Frustrated array of π junctions on the pyrochlore lattice: moment bootstrap

On the infinite pyrochlore lattice (corner-sharing tetrahedra), each site has a phase θ and an integer charge n = −i∂/∂θ. A site has 6 neighbours. With θ_ij = θ_i − θ_j,
H = ½ Σ n_i² + ½ Σ_⟨ij⟩ cos θ_ij.
Bound the ground-state energy per site, e.

Bounds and proved ranges are rounded outwards (lower ends down, upper ends up). Gaps come from the rounded bounds.

A first lower bound is an uncertainty relation. Let C + iS = −½ Σ_j exp i(θ − θ_j) around a site, so that C² + S² ≤ 9. For A = n − i(1/3)S, A†A ≥ 0 reads n² ≥ (1/3)C − (1/9)S². A site's energy is at least ½n² − ½C ≥ (1/18)C² − (1/3)C − 1/2, so e ≥ −1.

Trial states give the upper bounds −0.074 from a mean-field product with |⟨exp iθ⟩| = 0.68; −0.107 from a product of clusters of 4 sites.

The bootstrap works with the moments of a large periodic lattice's ground state, which stays a ground state when averaged over the space group, complex conjugation, the global phase and (θ, n) → (−θ, −n). Let 1 be a neighbour of site 0, with a prime for another such neighbour, and average over the choices. Products are Weyl-ordered. Then
e = ½⟨n²⟩ + (3/2)⟨cos(θ₀ − θ₁)⟩.
Minimizing this under constraints that the ground state obeys gives a lower bound. For any operators O, the matrix ⟨O†O′⟩ is positive (positivity), and ⟨[H, O]⟩ = 0 (stationarity). As no O can lower the energy, the matrix G(O, O′) = ½⟨O†[H, O′] + O′†[H, O]⟩ is positive too (stability). For example,
⟨[H, n₀ exp i(θ₀ − θ₁)]⟩ = 1/4 + (5/4)⟨cos(θ₁ − θ₁′)⟩ − ⟨n₀n₁ cos(θ₀ − θ₁)⟩ + ⟨n₀² cos(θ₀ − θ₁)⟩ − ¼⟨cos(2θ₀ − 2θ₁)⟩ − (5/4)⟨cos(2θ₀ − θ₁ − θ₁′)⟩ = 0
G(n, n) = −(3/2)⟨cos(θ₀ − θ₁)⟩
G(exp(iθ), exp(iθ)) = 1/2
G(n exp(iθ), n exp(iθ)) = 1/8 + (3/2)⟨n²⟩ − (3/2)⟨cos(θ₀ − θ₁)⟩
G(exp(iθ), n exp(iθ)) = 1/4 + ⟨n²⟩

The first rung is positivity for the operators 1, n₀, and n_j and exp ±iθ_0j for the 6 neighbours j of site 0. Later rungs add stationarity and stability, which grow with the moments in use, and these groups of operators (not counting any that the first rung has):
phases (25 operators): exp iθ within two steps
far (66 operators): n and exp iθ_ij on bonds with an end within one step
two-step (66 operators): exp iθ_ik for two-step paths ijk that contain site 0
doubles (12 operators): exp 2iθ_ij on bonds at site 0
kicks (38 operators): exp iθ_i times 1, n_i, n_j or exp iθ_ij on the same bonds
currents (24 operators): n_i exp ±iθ_ij there
Each dual certificate is checked in interval arithmetic. Its residual is controlled by a priori bounds from ⟨n²⟩ ≤ 3.1, which holds because e is at most the energy of n = 0.

Each row keeps the earlier constraints. Where there was a choice, the first column shows the gap that each candidate would leave, and the best was taken. Gaps to −0.107 are relative to the best trial state's gain over the state n = 0, which is 0.107.
gap if added | added | moments | largest matrix | e ≥ | gap | seconds (other candidates excluded)
– | first rung | 11 | 20 | −0.290 | 171% | 0.02
phases 171%, far 165%, two-step 140%, doubles 171%, kicks 113%, currents 115%, stationarity 171%, stability 171% | kicks | 33 | 38 | −0.228 | 113% | 0.03
phases 113%, far 113%, two-step 113%, doubles 113%, currents 113%, stationarity 113%, stability 113% | stationarity | 33 | 38 | −0.228 | 113% | 0.03
phases 113%, far 112%, two-step 113%, doubles 113%, currents 110%, stability 111% | currents | 44 | 44 | −0.225 | 110% | 0.04
phases 110%, far 108%, two-step 107%, doubles 107%, stability 106% | stability | 132 | 44 | −0.220 | 106% | 0.2
phases 104%, far 105%, two-step 102%, doubles 102% | two-step | 318 | 110 | −0.216 | 102% | 0.7
phases 102%, far 102%, doubles 99% | doubles | 370 | 122 | −0.213 | 99% | 1
phases 99%, far 99% | phases | 452 | 122 | −0.213 | 99% | 1
– | far | 677 | 176 | −0.213 | 99% | 3
The last rung has 68 stationarity equations. Its gap is 107% without currents, 104% without stability, 102% without doubles, 101% without stationarity, 100% without two-step and still 99% without any one of kicks, phases or far.

Some optimal moments of the first and last rungs follow. They are uncertified, and quantities at an optimum use their unrounded values. Extremizing a moment on the last rung, with the energy held below the best trial state's, proves a range for it. A dash marks a first-rung moment that isn't in e.
moment | first rung | last rung | proved range
⟨n²⟩ | 0.16 | 0.22 | 0.10 to 0.50
⟨cos(θ₀ − θ₁)⟩ | −0.25 | −0.21 | −0.24 to −0.11
⟨n₀n₁⟩ | – | −0.03 | −0.12 to 0.18
⟨cos(2θ₀ − 2θ₁)⟩ | – | 0.09 | −0.16 to 0.21
At the last optimum, G(exp(iθ), n exp(iθ))² ≤ G(exp(iθ), exp(iθ)) G(n exp(iθ), n exp(iθ)) reads 0.466² ≤ 0.500 × 0.769. In all, −0.213 ≤ e ≤ −0.107. Fitted to the last rung's moments, the operator A ≈ n₀ + 0.31i Σ_j sin θ_0j − 0.027i Σ_j sin 2θ_0j has ⟨A†A⟩ = 0.0015 before rounding, against 0.22 for its first term alone, so its square is a nearly tight constraint.

With kicks, stationarity, currents, stability and two-step added, at other Josephson couplings:
factor | e ≥ | trial state's e | ⟨n²⟩
1/4 | −0.021 | −0.009 | 0.022 to 0.086
1/2 | −0.072 | −0.030 | 0.04 to 0.24
2 | −0.57 | −0.40 | 0.19 to 0.71
4 | −1.37 | −1.11 | 0.40 to 0.98